Stability against breakup of charges (−1, −1, +3, −1) of masses (10, 3, 1, 1)

Four point charges move in continuous three-dimensional space, with H = Σ pᵢ²/2mᵢ + Σᵢ<ⱼ qᵢqⱼ/rᵢⱼ and ħ = 1. Particles 1 to 4 have charges −1, −1, +3, −1 and masses 10, 3, 1, 1. E is the bottom of the spectrum, at zero total momentum. Labels such as 13 name groups of particles. Is there a bound state, and by how much?

All bounds are rounded outwards (lower ones down, upper ones up). Percentages come from the printed numbers and, except the first trial function's, are rounded down.

By the HVZ theorem the continuum starts at the lowest breakup into two fragments. A trial energy proves binding only against lower bounds on those. A fragment with no attraction counts as 0, and a pair with attraction −g/r and ν = 1/mᵢ + 1/mⱼ has −g²/(2ν). Triples are bounded below by a verified local energy (Barta) or by their pairs. Upper bounds come from Gaussians or from their own breakups. Rounded outwards:
13: g = 3, ν = 1.1, energy [−4.0910, −4.0909]
23: g = 3, ν = 4/3, energy −3.375
34: g = 3, ν = 2, energy −2.25
123: [−6.8455, −6.8307], at least 66% below its pair 13
134: [−5.6052, −5.5957], at least 36% below its pair 13
234: [−4.8402, −4.8300], at least 43% below its pair 23

The breakups are:
fragments | their charges | energy
123 + 4 | +1, −1 | [−6.8455, −6.8307]
134 + 2 | +1, −1 | [−5.6052, −5.5957]
234 + 1 | +1, −1 | [−4.8402, −4.8300]
13 + 24 | +2, −2 | [−4.0910, −4.0909]
14 + 23 | −2, +2 | −3.375
12 + 34 | −2, +2 | −2.25
124 + 3 | −3, +3 | 0
The lowest is 123 + 4. If the lowest breakup has oppositely charged fragments, their 1/r tail binds them. Here every breakup is of that type. So the system is bound whatever a trial function gives.

A first trial function is exp(−Σ aᵢⱼrᵢⱼ²), with a₁₃ = 1.8, a₂₃ = 0.94, a₃₄ = 0.11 and the rest zero. Its kinetic energy is (3/2)Σaν ≈ (3/2)(1.8 × 1.1 + 0.94 × 4/3 + 0.11 × 2) ≈ 5.18. Each ⟨1/r⟩ is √(8/(πΩ)), where Ω is the pair's resistance in a network of conductances aᵢⱼ: Ω₁₂ = 1.619, Ω₁₃ = 0.5556, Ω₁₄ = 9.646, Ω₂₃ = 1.064, Ω₂₄ = 10.15, Ω₃₄ = 9.091. The potential energy is 1.254 − 3 × 2.141 + 0.5138 − 3 × 1.547 + 0.5009 − 3 × 0.5293 ≈ −10.38. The total, about −5.20, is 24% short of −6.8455.

Sums of such Gaussians, with every aᵢⱼ locally optimized as a random search adds terms, under a growing cap on their widths, give in ball arithmetic the upper bounds U. Margins are relative, and rounded down.
Gaussians | U | margin below −6.8455 | below −6.8307 (no proof) | seconds
1 | −6.11 | −10.8% | −10.6% | 0.02
3 | −6.98 | 1.96% | 2.18% | 0.08
8 | −7.24 | 5.76% | 5.99% | 0.2
20 | −7.3276 | 7.04% | 7.27% | 0.9
60 | −7.3486 | 7.34% | 7.58% | 2.6
200 | −7.3502 | 7.37% | 7.60% | 10

U first passes −6.8455 with three Gaussians. The system is bound, by at least 0.504. A separate splitting of H into triples gives E ≥ −7.566, so the binding energy is at most 0.736.

In the last trial state (⟨1/r⟩ is rounded so as to raise the energy, and ⟨r⟩ is uncertified):
pairs | qᵢqⱼ | ⟨1/r⟩ | ⟨r⟩ | ⟨r⟩ of the pair alone
12 | +1 | 1.8974 | 0.678 | –
13 | −3 | 2.8515 | 0.517 | 0.550
14 | +1 | 0.92325 | 1.54 | –
23 | −3 | 2.2735 | 0.648 | 0.667
24 | +1 | 0.84588 | 1.63 | –
34 | −3 | 0.99724 | 1.53 | 1.00